Extended Bose–Hubbard model on the chain at fixed chemical potential: moment bootstrap

Each site of the infinite chain holds any number of bosons, n = b†b. A site has 2 neighbours.
H = −Σ_⟨ij⟩ (b_i†b_j + h.c.) + ¼ Σ_⟨ij⟩ n_i n_j + ¾ Σ n_i(n_i − 1) − Σ n_i.
Bound e, the lowest energy per site over all particle numbers.

Bounds and proved ranges are rounded outwards (lower ends down, upper ends up). Gaps come from the rounded bounds.

For a first lower bound, dropping (b_i − b_j)†(b_i − b_j) ≥ 0 and n_i n_j ≥ 0 from every bond leaves ¾n(n − 1) − 3n on each site. For n = 0, 1, 2, … this convex function starts 0, −3, −9/2, −9/2, −3, so e ≥ −9/2.

Trial states give the upper bounds −2.5928 from a mean-field product with ⟨n⟩ = 1.68 and |⟨b⟩| = 1.25; −2.6999 from a product of clusters of 4 sites; −2.7396, −2.7631, −2.7659 and −2.7660 from matrix-product states of bond dimension 2, 4, 8 and 12.

The bootstrap works with the moments of a large periodic lattice's ground state, which stays a ground state when averaged over the space group, complex conjugation and the global phase. Let 1 be a neighbour of site 0, and average over the choices. Then
e = −⟨n⟩ + ¾⟨b†²b²⟩ − 2⟨b₀†b₁⟩ + ¼⟨n₀n₁⟩.
Minimizing this under constraints that the ground state obeys gives a lower bound. For any operators O, the matrix ⟨O†O′⟩ is positive (positivity), and ⟨[H, O]⟩ = 0 (stationarity). As no O can lower the energy, the matrix G(O, O′) = ½⟨O†[H, O′] + O′†[H, O]⟩ is positive too (stability). For example,
G(b, b) = ⟨n⟩ − (3/2)⟨b†²b²⟩ + 2⟨b₀†b₁⟩ − ½⟨n₀n₁⟩
G(b†, b†) = −1 + (5/2)⟨n⟩ + (3/2)⟨b†²b²⟩ − 2⟨b₀†b₁⟩ + ½⟨n₀n₁⟩
G(n, n) = 2⟨b₀†b₁⟩
G(b², b²) = ½⟨b†²b²⟩ − 3⟨b†³b³⟩ + 4⟨b₀†²b₀b₁⟩ − ⟨b₀†²b₁†b₀²b₁⟩
G(b†b², b†b²) = −½⟨b†²b²⟩ − (7/2)⟨b†³b³⟩ − (3/2)⟨b†⁴b⁴⟩ + 4⟨b₀†²b₀b₁⟩ − ½⟨b₀†²b₁†b₀²b₁⟩ + 2⟨b₀†³b₀²b₁⟩ − ½⟨b₀†³b₁†b₀³b₁⟩
G(b†², b†²) = −1 + 18⟨n⟩ + (35/2)⟨b†²b²⟩ + 3⟨b†³b³⟩ − 8⟨b₀†b₁⟩ + 4⟨n₀n₁⟩ − 4⟨b₀†²b₀b₁⟩ + ⟨b₀†²b₁†b₀²b₁⟩
G(b, b†b²) = −½⟨b†²b²⟩ − (3/2)⟨b†³b³⟩ + 2⟨b₀†²b₀b₁⟩ − ½⟨b₀†²b₁†b₀²b₁⟩

The first rung is positivity for the operators 1, b₀², b₀³, and b, b† and n on site 0 and its 2 neighbours. Later rungs add stationarity and stability, which grow with the moments in use, and these groups of operators with their adjoints (not counting any that the first rung has):
hops (16 operators): b_i†b_j, n_j on bonds with an end within two steps
far (24 operators): b within seven steps
two-step (6 operators): b_i†b_k for two-step paths that contain site 0
cubics (70 operators): b_i, n_i b_i, n_i b_j, b_i†b_j² on the hops' bonds
pairs (25 operators): b_i², b_i b_j there
quartics (37 operators): b_i†²b_i², b_i†²b_i b_j, n_i n_j there
integers: ⟨O†(n₀ − m)(n₀ − m − 1)O′⟩ is positive, for m = 0…3 and O of degree 2 or less
Each dual certificate is checked in interval arithmetic. Its residual is controlled by a priori bounds ⟨b†ᵏbᵏ⟩ ≤ 3.0, 6.0, 11, 21, … for k = 1, 2, …, which follow from G(bᵏ, bᵏ) ≥ 0.

Each row keeps the earlier constraints. Where there was a choice, the first column shows the gap that each candidate would leave, and the best was taken. Gaps to −2.7660 are relative to the size of the best trial state's hopping energy, which is 3.26.
gap if added | added | moments | largest matrix | e ≥ | gap | seconds (other candidates excluded)
– | first rung | 7 | 4 | −3.5157 | 23% | 0.01
– | stationarity and stability | 13 | 4 | −3.5157 | 23% | 0.02
hops 3.1%, far 23%, two-step 13%, cubics 9.9%, pairs 23%, quartics 22%, integers 23% | hops | 83 | 20 | −2.8678 | 3.1% | 0.05
far 3.1%, two-step 2.5%, cubics 1.7%, pairs 2.4%, quartics 1.5%, integers 3.1% | quartics | 228 | 57 | −2.8147 | 1.5% | 0.2
far 1.4%, two-step 1.3%, cubics 1.0%, pairs 1.5%, integers 1.4% | cubics | 843 | 57 | −2.7996 | 1.0% | 1
far 0.97%, two-step 0.98%, pairs 1.0%, integers 1.0% | far | 1008 | 57 | −2.7977 | 0.97% | 2
two-step 0.89%, pairs 0.97%, integers 0.97% | two-step | 1073 | 63 | −2.7951 | 0.89% | 2
pairs 0.89%, integers 0.89% | integers | 1131 | 63 | −2.7949 | 0.89% | 3
– | pairs | 1223 | 63 | −2.7948 | 0.88% | 4
The last rung has 93 stationarity equations. Its gap is 1.9% without stability, 1.4% without hops, 1.2% without cubics, 1.1% without quartics, 0.98% without far, 0.97% without two-step, 0.94% without stationarity, 0.89% without integers and 0.89% without pairs.

Some optimal moments of the first and last rungs follow. They are uncertified, and quantities at an optimum use their unrounded values. Extremizing a moment on the last rung, with the energy held below the best trial state's, proves a range for it. A dash marks a first-rung moment that isn't in e.
moment | first rung | last rung | proved range
⟨n⟩ | 1.88 | 1.72 | 1.63 to 1.81
⟨b†²b²⟩ | 1.64 | 2.05 | 1.82 to 2.30
⟨b₀†b₁⟩ | 1.88 | 1.64 | 1.54 to 1.72
⟨n₀n₁⟩ | 3.52 | 2.68 | 2.40 to 2.97
⟨b†³b³⟩ | – | 1.59 | 1.28 to 1.92
At the last optimum, G(b, b†b²)² ≤ G(b, b) G(b†b², b†b²) reads 0.302² ≤ 0.585 × 3.03. The density is strictly between 1 and 2, which excludes a Mott insulator of integer filling. Maximizing e under the same constraints, with no trial state, gives e ≤ −1.2420. In all, −2.7948 ≤ e ≤ −2.7660. Fitted to the last rung's moments, the operator A ≈ b₀ + 0.17n₀b₀ − 0.69 Σ_j b_j + 0.062n₀ Σ_j b_j − 0.018 Σ_j n_j b_j has ⟨A†A⟩ = 0.0047 before rounding, against 1.7 for its first term alone, so its square is a nearly tight constraint.

With stationarity, stability, hops, quartics and cubics added, at other chemical potentials:
coefficient of Σ n | e ≥ | trial state's e | ⟨n⟩
−1/4 | −1.653 | −1.622 | 1.22 to 1.43
−5/8 | −2.190 | −2.158 | 1.42 to 1.63
−11/8 | −3.482 | −3.446 | 1.81 to 2.01
−7/4 | −4.237 | −4.199 | 2.00 to 2.20